Weighted clusters for the spin-1/2 XXZ model in a field on a partly bond-decorated CdSO₄ net, J = (1, 0.6), Δ = 0.5, h = 1.2

Spins 1/2 sit on the infinite CdSO₄ net with an extra site on each bond of one kind. Its 3D cell has four sites (A1, A2, B1, B2), and A1(1,0,0) is A1 shifted by (1,0,0) cells. Each cell's six bonds form two symmetry classes:
class 1, J₁ = 1: A1–A1(1,0,0), A2–A2(0,1,0) (original bonds, making chains)
class 2, J₂ = 0.6: A1–B1, A1–B2, A2–B1, A2–B2(0,0,−1) (making chains)
H = Σ J (SˣᵢSˣⱼ + SʸᵢSʸⱼ + Δ SᶻᵢSᶻⱼ) − h Σ Sᶻᵢ counts each bond once, with Δ = 0.5, h = 1.2 and ħ = 1. Bound the ground-state energy per site, e.

Bounds are rounded outwards (lower ones down, upper ones up), and the levels in the term-by-term sum down; a tiny safety margin can shift even round values. Unless stated otherwise, gaps and percentages come from the printed numbers.

Let t₁, t₂ be the means of ⟨SˣSˣ + SʸSʸ⟩ over each class, z₁, z₂ those of ⟨SᶻSᶻ⟩ over each class and m(A), m(B) those of ⟨Sᶻ⟩ over each letter's sites. Then e = 0.5 t₁ + 0.6 t₂ + 0.25 z₁ + 0.3 z₂ − 0.6 m(A) − 0.6 m(B). Let each bond take the field 0.375 |J| from an A site and |J| from a B site. One bond splits by its total Sᶻ, with levels −0.625, 0.375, −0.25, 0.5 in class 1; −0.075 ± √(0.3² + 0.1875²), −0.3375, 0.4875 in class 2. Term by term, e ≥ −(1/2) × 0.625 − 0.4288 = −0.7413.

Any state bounds e from above. These repeat a unit along the given cell vectors, perhaps with commuting or disjoint gates on top, so that interval arithmetic can evaluate them on the infinite lattice.
optimized unit | repeated by | e ≤
eight unentangled spins | (1,1,0) (1,−1,0) (0,0,1) | −0.5210
eight spins with 12 commuting gates exp(−iθSᶻSᶻ), one a bond, in local axes | (1,1,0) (1,−1,0) (0,0,1) | −0.5466
one 16-site cluster | (1,1,0) (1,−1,1) (1,−1,−1) | −0.5436
one 16-site cluster joined by two 4-site, two 3-site and one 2-site gate | (2,−2,0) (1,1,0) (0,0,1) | −0.5541

For Anderson's cluster bound, spread one cell's total couplings, 2 for t₁, 2.4 for t₂, 1 for z₁, 1.2 for z₂, −2.4 for m(A) and −2.4 for m(B), over the matching terms in a cluster, to make an operator W. Averaged over its symmetry copies, ⟨W⟩ = 4e in the ground state, so e ≥ λ/4 for its lowest eigenvalue λ. The weights can be tuned, and other terms added with weights that cancel over equivalent places, since neither changes that average. These are six of 50 clusters tried with tuned weights, each the best trade-off of bound and simplicity in its size range, except V, picked as a weaker contrast:
I, A1 with its four neighbours and one further site: A1, A1(−1,0,0), A1(1,0,0), B1, B2, A1(−2,0,0)
II, a class-2 bond with its four neighbours and two further sites: A1, B1, A2, B2, A1(1,0,0), A1(−1,0,0), A1(2,0,0), A1(−2,0,0)
III, A1 with its four neighbours and four further sites: A1, B1, B2, A1(1,0,0), A1(−1,0,0), A2, A2(0,0,1), A1(2,0,0), A1(−2,0,0)
IV, a class-2 bond with its four neighbours and six further sites: A1, B1, A2, B2, A1(1,0,0), A1(−1,0,0), B1(1,0,0), B1(−1,0,0), B2(1,0,0), B2(−1,0,0), A1(2,0,0), A1(−2,0,0)
V, a class-1 bond with its six neighbours and four further sites: A1, A1(1,0,0), A1(−1,0,0), A1(2,0,0), B1, B2, B1(1,0,0), B2(1,0,0), A2, A2(1,0,0), A2(0,0,1), A2(1,0,1)
VI, a class-1 bond with its six neighbours and six further sites: A1, A1(1,0,0), A1(−1,0,0), A1(2,0,0), A1(−2,0,0), A1(3,0,0), B1, B2, B1(1,0,0), B2(1,0,0), A2, A2(1,0,0), A2(0,0,1), A2(1,0,1)

The table has certified lower bounds on e, with the number of free weights in brackets. The gap is from a row's best bound to the best trial state's energy, relative to that energy's magnitude, 0.5541.
cluster | sites | bonds by class | equal weights | tuned weights | added pair terms | added three-site terms | gap | seconds
I | 6 | 3+2 | −0.6910 | −0.5882 (7) | −0.5846 (11) | −0.5846 (28) | 5.5% | 0.3
II | 8 | 4+3 | −0.6241 | −0.5760 (10) | −0.5752 (16) | −0.5750 (50) | 3.8% | 1
III | 9 | 4+4 | −0.6097 | −0.5738 (7) | −0.5730 (9) | −0.5729 (18) | 3.4% | 1
IV | 12 | 4+7 | −0.6346 | −0.5709 (16) | −0.5691 (44) | not run | 2.7% | 3
V | 12 | 3+8 | −0.6603 | −0.5731 (6) | −0.5698 (10) | −0.5684 (36) | 2.6% | 4
VI | 14 | 5+8 | −0.6216 | −0.5681 (9) | −0.5665 (21) | not run | 2.2% | 10
On VI, tuned weights close 79% of the gap from −0.6216 and added pair terms 2.4%.

Number the sites of VI from 1 to 14. Each row's terms share its weight evenly.
for | terms | equal weight | mean in a ground state of that W | tuned weight
t₁ | 1–2 | 0.4 | −0.225 | 0.76
t₁ | 1–3, 2–4 | 0.8 | −0.374 | 1.06
t₁ | 3–5, 4–6 | 0.8 | −0.203 | 0.18
t₂ | 1–7, 1–8, 2–9, 2–10 | 1.2 | −0.097 | 1.59
t₂ | 7–11, 8–13, 9–12, 10–14 | 1.2 | −0.008 | 0.81
z₁ | 1–2 | 0.2 | −0.070 | 0.35
z₁ | 1–3, 2–4 | 0.4 | −0.142 | 0.33
z₁ | 3–5, 4–6 | 0.4 | 0.006 | 0.32
z₂ | 1–7, 1–8, 2–9, 2–10 | 0.6 | 0.009 | 0.91
z₂ | 7–11, 8–13, 9–12, 10–14 | 0.6 | 0.238 | 0.29
m(A) | 1, 2 | −0.48 | 0.039 | −1.58
m(A) | 3, 4 | −0.48 | 0.124 | −0.46
m(A) | 5, 6 | −0.48 | 0.386 | −0.12
m(A) | 11, 12, 13, 14 | −0.96 | 0.497 | −0.24
m(B) | 7, 8, 9, 10 | −2.4 | 0.479 | −2.4
Equal weights let m(A) be 0.039 on site 1 but 0.497 on the equivalent site 11. Tuning gives these two terms the weights −0.79 and −0.060, and both means become 0.159 in a mixture of the tuned W's lowest states. For total Sᶻ = 1, 2, 3, 4, 5, W's lowest levels are −2.2477, −2.2649, −2.2727, −2.2717, −2.2596, and no other sector goes below the least of them. With these rounded weights, interval Cholesky factorization proves W ≥ −2.2727, so e ≥ −0.5682. The table's −0.5681 comes from a separate certificate, with the weights tuned to seven decimals.

That optimum still tells apart operators that the lattice makes equivalent. Added terms equalize the sets (a), (b) and (c) in turn, each the best of up to four tried, using three of the twelve further free weights.
set | added terms | mean just before its turn | weight
(a) | SˣSˣ + SʸSʸ on 3–12, 3–14, 4–11, 4–13 | 0.174 | −0.09
(a) | SˣSˣ + SʸSʸ on 5–11, 5–13, 6–12, 6–14 | 0.222 | 0.09
(b) | SˣSˣ + SʸSʸ on 1–9, 1–10, 2–7, 2–8 | 0.104 | −0.22
(b) | SˣSˣ + SʸSʸ on 3–7, 3–8, 4–9, 4–10 | 0.112 | 0.22
(c) | SˣSˣ + SʸSʸ on 1–4, 2–3 | 0.194 | 0.18
(c) | SˣSˣ + SʸSʸ on 1–5, 2–6 | 0.185 | −0.18
The 15 earlier weights are now 0.87, 1.12, 0.01, 1.59, 0.81, 0.33, 0.33, 0.34, 0.98, 0.22, −1.71, −0.39, −0.09, −0.21, −2.4. With this rounding, W ≥ −2.2684, so e ≥ −0.5671, a gain of 0.0011. With unrounded weights, the three steps bring 59%, 22% and 19% of the gain. The table's −0.5665 comes from a separate certificate, with all 21 free weights tuned to seven decimals.

The best lower bound is the table's entry for VI with added pair terms, whose certificate isn't printed. So −0.5665 ≤ e ≤ −0.5541, which is 0.0331 to 0.0455 below the unentangled state's −0.5210. Diagonalizing 16 sites with periods (1,1,0) (1,−1,1) (1,−1,−1) gives an uncertified −0.5644.
uncertified mean | optimum of cluster VI | best trial state | difference × coefficient in e
t₁ | −0.2748 | −0.2576 | 0.0086
t₂ | −0.1176 | −0.1078 | 0.0059
z₁ | −0.0539 | −0.0385 | 0.0039
z₂ | 0.0594 | 0.0668 | 0.0022
m(A) | 0.1628 | 0.1726 | −0.0059
m(B) | 0.4420 | 0.4459 | −0.0023
The last column adds up to 0.0124, which is cluster VI's gap.

Retuning cluster IV, without added terms, at other values of h gives these bounds, beside some of its uncertified means:
h | e ≥ | m(A) | m(B)
0.45 | −0.3911 | 0.04 | 0.30
0.7 | −0.4389 | 0.08 | 0.38
0.95 | −0.5004 | 0.11 | 0.41
1.45 | −0.6516 | 0.21 | 0.46
1.7 | −0.7398 | 0.30 | 0.48
2.2 | −0.9626 | 0.50 | 0.50
Used as a trial state at another h, the original ground state has energy e + (−0.5 m(A) − 0.5 m(B))(h − 1.2), which can't be below that row's bound. Since e ≤ −0.5541, h = 1.7 gives 0.5 m(A) + 0.5 m(B) ≤ (−0.7398 + 0.5541)/(−0.5) ≤ 0.372 and h = 0.7 gives 0.5 m(A) + 0.5 m(B) ≥ (−0.4389 + 0.5541)/0.5 ≥ 0.230.